Forces and potentials from energy bounds for ¹Σ⁺, ³Σ⁺ and ³Π in CH₃⁷⁺ (line with spacings R, 2R/3 and R, R = 1 bohr)

Two electrons move in the continuum around fixed nuclei: C, H(1), H(2) and H(3) lie on a line in that order, with spacings R, 2R/3 and R, where R = 1. In atomic units Ĥ = h₁ + h₂ + 1/r₁₂, with h = −∇²/2 − 6/r_C − 1/r_H(1) − 1/r_H(2) − 1/r_H(3). Energies omit the nuclear repulsion, 1/0.6667 + 1/1 + 6/1 + 1/1.6667 + 6/1.6667 + 6/2.6667 ≈ 14.950. The point group is C∞v, of whose rotations about the z axis only multiples of 45° are used to sort the states. In each of the sectors ¹Σ⁺ (totally symmetric), ³Σ⁺ and ³Π (transforming like x), the levels are E₀ ≤ E₁ ≤ …, with each multiplet counted once. What does an enclosure of E₀ prove about the exact state?

Bounds are rounded outwards (lower ones and ρ down, upper ones up), and the factor 2λ + 2c − s is rounded up. Relative widths come from the printed numbers.

Certified lower bounds on the levels of h include −19.987 (1σ), −7.540 (2σ), −6.338 (1π), −5.935 (3σ), −5.121 (4σ), −3.955 (2π) and −3.203 (3π). Their sums bound the levels of Ĥ, as the repulsion is positive. Bazley's projection, 1/r₁₂ ≥ (Q r₁₂ Q)⁻¹ with Q spanned by the pairs of 32 orbitals, restores part of it:

sector | some low configurations without repulsion | Bazley's E₀ ≥ | Bazley's E₁ ≥
¹Σ⁺ | (1σ)² −39.974, 1σ 2σ −27.527, 1σ 3σ −25.922 | −36.647 | −26.318
³Σ⁺ | 1σ 2σ −27.527, 1σ 3σ −25.922, 1σ 4σ −25.108 | −26.422 | −24.734
³Π | 1σ 1π −26.325, 1σ 2π −23.942, 1σ 3π −23.190 | −25.029 | −23.234

A normalized ψ of K correlated Gaussians has λ = ⟨Ĥ⟩ and r = (Ĥ − λ)ψ. Even with half its kinetic energy, h is certified to stay above −42. So with T the electrons' kinetic energy and any s > 0, Ĥ + c ≥ (T + s)/2 for c = 84 + s/2. Given ρ ≤ E₁ and μ ≥ ⟨r|(Ĥ + c)⁻¹|r⟩, the weighted Temple inequality bounds λ − E₀ by ε = μ(ρ + c)/(ρ − λ). Where Bazley's bound on E₀ is closer, ε is the distance to that. The part χ of ψ orthogonal to the exact state lies above ρ and has ⟨χ|Ĥ − E₀|χ⟩ ≤ ε, so ‖χ‖² ≤ b = ε/(ρ − λ) and ⟨χ|T|χ⟩ ≤ τ = 2ε + (2λ + 2c − s)b. By hydrogen's inequality ⟨χ|1/r|χ⟩ ≤ ‖χ‖‖∇χ‖, its 1/r₁₂ is at most √(bτ), and its Σ1/r over both electrons twice that. For an operator A ≥ 0, √⟨A⟩ obeys the triangle inequality, so the exact mean lies between the two values (√⟨ψ|A|ψ⟩ ± √⟨χ|A|χ⟩)², once the larger is divided by 1 − b. Each step is rounded outwards, with μ covering the rounding of λ, and each ± has one more unit in its last digit for the rounding of the root before it.

¹Σ⁺ has ρ = −26.318, s = 20 and c = 94. Some smaller bases give:

K | λ | μ | ε | b | τ | √(T in ψ) ± √τ | exact T
16 | −36.3650 | 0.00661 | 0.0446 | 0.00444 | 0.513 | 5.689 ± 0.718 | [24, 42]
32 | −36.36746 | 0.000371 | 0.00250 | 0.000249 | 0.0288 | 5.690 ± 0.171 | [30.4, 34.4]
64 | −36.367595 | 2.04×10⁻⁵ | 0.000138 | 1.38×10⁻⁵ | 0.00160 | 5.6895 ± 0.0401 | [31.91, 32.83]

At K = 128 (15 s), λ = −36.3676025 and μ = 2.27×10⁻⁶. Rounding up, ε = 0.0000153, b = 0.0000153/10.0496025 = 1.53×10⁻⁶, τ = 2·0.0000153 + 95.27·1.53×10⁻⁶ = 0.000177 and √(bτ) = 1.65×10⁻⁵.

A | mean in ψ | its root ± √(bound in χ) | exact mean | relative width
T | 32.37091 | 5.6895 ± 0.0135 | [32.21, 32.53] | 0.99%
1/r₁₂ | 3.435565 | 1.85353 ± 0.00408 | [3.420, 3.451] | 0.90%
Σ1/r_C | 11.366740 | 3.37146 ± 0.00576 | [11.327, 11.406] | 0.70%
Σ1/r_H(1) | 2.016055 | 1.41988 ± 0.00576 | [1.999, 2.033] | 1.7%
Σ1/r_H(2) | 1.205509 | 1.09796 ± 0.00576 | [1.192, 1.219] | 2.2%
Σ1/r_H(3) | 0.752073 | 0.86722 ± 0.00576 | [0.742, 0.763] | 2.8%

³Σ⁺ has ρ = −24.734, s = 20 and c = 94. Some smaller bases give:

K | λ | μ | ε | b | τ | √(T in ψ) ± √τ | exact T
32 | −26.400 | 0.00929 | 0.022 | 0.0133 | 1.58 | 4.61 ± 1.27 | [11, 36]
64 | −26.4046 | 0.000887 | 0.0174 | 0.0105 | 1.25 | 4.61 ± 1.13 | [12, 34]
128 | −26.40496 | 8.59×10⁻⁵ | 0.00357 | 0.00214 | 0.254 | 4.612 ± 0.505 | [16.8, 26.3]

At K = 256 (42 s), λ = −26.404995 and μ = 1.18×10⁻⁵. Rounding up, ε = 0.000490, b = 0.000490/1.670995 = 0.000294, τ = 2·0.000490 + 115.20·0.000294 = 0.0349 and √(bτ) = 0.00321.

A | mean in ψ | its root ± √(bound in χ) | exact mean | relative width
T | 21.2722 | 4.612 ± 0.188 | [19.5, 23.1] | 17%
1/r₁₂ | 1.05056 | 1.0250 ± 0.0568 | [0.93, 1.18] | 24%
Σ1/r_C | 7.17787 | 2.6792 ± 0.0803 | [6.75, 7.62] | 12%
Σ1/r_H(1) | 2.89891 | 1.7026 ± 0.0803 | [2.63, 3.18] | 19%
Σ1/r_H(2) | 1.81552 | 1.3474 ± 0.0803 | [1.60, 2.04] | 24%
Σ1/r_H(3) | 0.94606 | 0.9727 ± 0.0803 | [0.79, 1.11] | 34%

³Π has ρ = −23.234, s = 20 and c = 94 (its Gaussians also reach ³Φ, which Bazley's bound puts above −22.527). Some smaller bases give:

K | λ | μ | ε | b | τ | √(T in ψ) ± √τ | exact T
32 | −25.0074 | 0.00145 | 0.0216 | 0.0122 | 1.49 | 4.64 ± 1.24 | [11, 36]
64 | −25.00802 | 0.000225 | 0.00898 | 0.00507 | 0.617 | 4.639 ± 0.787 | [14, 30]
128 | −25.00810 | 7.20×10⁻⁵ | 0.00288 | 0.00163 | 0.199 | 4.639 ± 0.448 | [17.5, 26.0]

At K = 256 (78 s), λ = −25.008123 and μ = 1.96×10⁻⁵. Rounding up, ε = 0.000782, b = 0.000782/1.774123 = 0.000441, τ = 2·0.000782 + 117.99·0.000441 = 0.0536 and √(bτ) = 0.00487.

A | mean in ψ | its root ± √(bound in χ) | exact mean | relative width
T | 21.5233 | 4.639 ± 0.233 | [19.4, 23.8] | 20%
1/r₁₂ | 1.23525 | 1.1114 ± 0.0699 | [1.08, 1.40] | 26%
Σ1/r_C | 7.31300 | 2.7043 ± 0.0988 | [6.7, 7.9] | 16%
Σ1/r_H(1) | 1.90987 | 1.3820 ± 0.0988 | [1.64, 2.20] | 29%
Σ1/r_H(2) | 1.21396 | 1.1018 ± 0.0988 | [1.00, 1.45] | 37%
Σ1/r_H(3) | 0.76483 | 0.8745 ± 0.0988 | [0.60, 0.95] | 46%

The total energy E is E₀ ∈ [λ − ε, λ] plus the centres' own 14.95. The virial theorem gives the force on a uniform stretch, −R dE/dR = E + ⟨T⟩:

state | E | E + ⟨T⟩ | dE/dR | the frame tends to
¹Σ⁺ | [−21.4177, −21.4176] | [10.7923, 11.1124] | [−11.12, −10.79] | expand
³Σ⁺ | [−11.4555, −11.4549] | [8.0445, 11.6451] | [−11.7, −8.0] | expand
³Π | [−10.0590, −10.0581] | [9.3410, 13.7419] | [−13.8, −9.3] | expand

The exact means are ordered (with chains of overlapping ones in braces) as follows.
T: {³Π, ³Σ⁺} < ¹Σ⁺
1/r₁₂: {³Σ⁺, ³Π} < ¹Σ⁺
Σ1/r_C: {³Π, ³Σ⁺} < ¹Σ⁺
Σ1/r_H(1): {³Π, ¹Σ⁺} < ³Σ⁺
Σ1/r_H(2): {³Π, ¹Σ⁺} < ³Σ⁺
Σ1/r_H(3): {³Π, ¹Σ⁺, ³Σ⁺}, where ¹Σ⁺ lies below ³Σ⁺